6 repelling beads joined by 6 springs

Classical beads a to f move in a plane. Each of the springs ab, ac, bc, cd, de, ef has the energy r²/2, and each of the 15 pairs of beads adds −ln r, r being their distance. Springs can cross. Enclose the lowest energy E₀.

Bounds are rounded outwards (lower ones down, upper ones up), the best c down, and energies in other dimensions up. Gaps come from the printed bounds.

For any w > 0, −ln r ≥ m(w) − wr²/2 with m = (1 + ln w)/2, and equality at w = 1/r². Giving each pair a weight w leaves Σ m(w) plus a quadratic form in the positions, with the matrix Ω = L − L(w), where L is the springs' graph Laplacian and L(w) that of the weights. So Ω ⪰ 0 proves E₀ ≥ Σ m(w).

Equal weights. The degrees are 2, 2, 3, 2, 2, 1, and det(λ − L) = λ(λ − 3)²(λ³ − 6λ² + 8λ − 2). Its lowest nonzero root, 0.32487, must cover the eigenvalue 6w of L(w), so w = 0.05414 (rounded down) and E₀ ≥ −14.38.

Paths. There are 6, 4, 3, 2 pairs at graph distances D = 1, 2, 3, 4. Try w = c/D². By Cauchy–Schwarz a pair's r² is at most D times the sum of r² along a shortest path, so it loads each spring there by c/D, shared equally among such paths. The loads, divided by c, are
cd: 1 + 3/2 + 3/3 + 2/4 = 4
de: 1 + 2/2 + 3/3 + 2/4 = 3.5
ef: 1 + 1/2 + 1/3 + 2/4 = 2.3333
ac bc: 1 + 1/2 + 1/3 + 1/4 = 2.0833
ab: 1
Loads up to 1 keep Ω ⪰ 0, so c ≈ 0.2500. The unrounded c gives m ≈ −0.1931, −0.8863, −1.2918, −1.5794 and E₀ ≥ −11.74. Testing Ω directly allows c = 0.3143, for −10.03.

Free weights. E is convex in the Gram matrix of the beads, so its minimum in 5 dimensions is easy to find, and its unrounded distances give the best w, here rounded down.
pairs | D | r | w | m
ab | 1 | 0.925 | 1.16 | 0.5742
ac bc | 1 | 1.380 | 0.524 | 0.1769
cd | 1 | 2.134 | 0.219 | −0.2593
de | 1 | 1.912 | 0.273 | −0.1491
ef | 1 | 1.457 | 0.47 | 0.1225
ad bd | 2 | 3.465 | 0.0832 | −0.7433
ce | 2 | 4.046 | 0.061 | −0.8984
df | 2 | 3.370 | 0.088 | −0.7152
ae be | 3 | 5.366 | 0.0347 | −1.1805
cf | 3 | 5.503 | 0.033 | −1.2056
af bf | 4 | 6.819 | 0.0215 | −1.4199
Ω has the diagonal 0.177, 0.177, 1.639, 1.254, 1.127, 0.366, and exact elimination finds only the positive pivots 0.177, 0.03, 0.293, 0.195, 0.007. So E₀ ≥ −8.865. Weights of 14 digits (<0.01 s) give −8.8530404, and with the best of 150 descents in 2D,
−8.8530404 ≤ E₀ ≤ −8.8530403.

Relative to the spring energy, which the virial theorem fixes at 7.5, the gap is 74% with equal weights, 38% with paths, 16% with the best c and under 0.0001% with free weights. The relaxed optimum spans 2 dimensions (numerically), with Σx² = 40.8, 0.428 along its principal axes. In 1D the best found is −8.622.